A particle in an octomino

· A · ·
· B C ·
D E F G
H · · ·

A to H are unit squares. Bound the lowest eigenvalue λ of the continuum −∇² in the lettered region, with ψ = 0 on its walls. Where is the coarse lower bound's slack?

Bounds are rounded outwards (lower ones down, upper ones up). Gaps come from the printed bounds.

Enlarging the region lowers λ, so the enclosing 4×4 box gives λ ≥ π²(1/16 + 1/16) ≥ 1.233. Rounding it into a disc of the same area 8 also lowers it (Faber–Krahn), so λ ≥ 2.4048²π/8 ≥ 2.271. Along a wall-to-wall chord of length ℓ, the kinetic energy is at least π²/ℓ² per unit probability. Summed over the axis-parallel chords through a point, 1/ℓ² is 1/16 + 1/9 = 25/144 in E; 1/16 + 1/4 = 5/16 in D and F; 1/9 + 1/4 = 13/36 in B; 1/4 + 1/4 = 1/2 in C; 1/16 + 1 = 17/16 in G; 1/9 + 1 = 10/9 in A; and no less in H. So λ ≥ 25π²/144 ≥ 1.713.

The inscribed 2×2 rectangle BCEF gives λ ≤ π²/2 ≤ 4.935. A better trial state mixes the normalized ground states of three rectangles, each extended by zero: u₁ on BCEF (2×2, level 4.935), u₂ on DEFG (4×1, level 10.49) and u₃ on ABE (1×3, level 10.97). Where they overlap, (∫uᵢuⱼ, ∫∇uᵢ·∇uⱼ) is (0.509, 1.58) for u₁u₂; (0.486, 1.74) for u₁u₃; (0.207, 0.356) for u₂u₃. These are rounded to the safe side, and ψ = 10u₁ + 2u₂ + u₃ has ∫ψ² ≥ 135.908 and ∫|∇ψ|² ≤ 645.854, so λ ≤ 4.753.

Hersch's method gives each shared edge its own number p, and adds p∫ψ² over that edge to the energy on one side and −p∫ψ² on the other, which changes nothing in total. Each square then separates into intervals with these Robin coefficients at their ends (∞ at walls), and λ is at least the lowest square's level. The table gives each interval's two coefficients and its ground state, with rounded constants and coordinates measured within the square, and adds up the exact levels, each rounded down.

square | x ends: ground state | y ends: ground state | level ≥
A | (∞, ∞): sin(πx) | (−2.4, ∞): sinh(2.36(1−y)) | 9.86 − 5.56 = 4.30
B | (∞, 0.3): sin(1.74x) | (−0.2, 2.4): sin(0.982(1−y) + 0.39) | 3.03 + 0.96 = 3.99
C | (−0.3, ∞): sin(1.35(1−x)) | (−0.2, ∞): sin(1.43(1−y)) | 1.82 + 2.05 = 3.87
D | (∞, −1.5): sinh(1.29x) | (2.4, ∞): sin(2.36(1−y)) | −1.66 + 5.58 = 3.92
E | (1.5, 0.1): cos(1.05x − 0.96) | (∞, 0.2): sin(1.69y) | 1.10 + 2.85 = 3.95
F | (−0.1, 2.4): sin(1.06(1−x) + 0.42) | (∞, 0.2): sin(1.69y) | 1.12 + 2.85 = 3.97
G | (−2.4, ∞): sinh(2.36(1−x)) | (∞, ∞): sin(πy) | −5.56 + 9.86 = 4.30
H | (∞, ∞): sin(πx) | (∞, −2.4): sinh(2.36y) | 9.86 − 5.56 = 4.30

Hence λ ≥ 3.87, set by C. Subdividing tightens this. Each row below uses the optimal p on its grid for the lower bound, and Rayleigh–Ritz with piecewise biquadratic functions for the upper one. Graded parts grow as 1:3:5:… from both ends.

parts per side | numbers p | functions | lower | upper | gap/upper | time
1 | 8 | 17 | 3.96 | 4.41 | 10% | 10 ms
2 equal | 48 | 97 | 4.11 | 4.34 | 5.3% | 20 ms
4 equal | 224 | 449 | 4.21 | 4.32 | 2.5% | 40 ms
8 equal | 960 | 1921 | 4.263 | 4.310 | 1.1% | 0.1 s
8 graded | 960 | 1921 | 4.283 | 4.306 | 0.53% | 0.1 s
16 graded | 3968 | 7937 | 4.2987 | 4.3052 | 0.15% | 0.5 s

The certificate's 3.87 closes 79% of the gap between Faber–Krahn's 2.271 and the upper bound 4.3052.

With undivided squares, the best p makes all 8 levels equal, and their Lagrange multipliers act as probabilities. On the best trial state the 8 inequalities have a total slack of 4.3052 − 3.96 ≈ 0.35. The shares, uncertified, are:

square | multiplier | trial probability | slack
B | 26.5% | 26.0% | 21.1%
E | 25.3% | 25.7% | 34.5%
F | 22.4% | 24.3% | 21.4%
C | 20.2% | 21.4% | 6.8%
D | 2.9% | 1.1% | 10.3%
A | 1.2% | 0.7% | 2.7%
G | 1.1% | 0.7% | 2.7%
H | 0.4% | 0.1% | 0.5%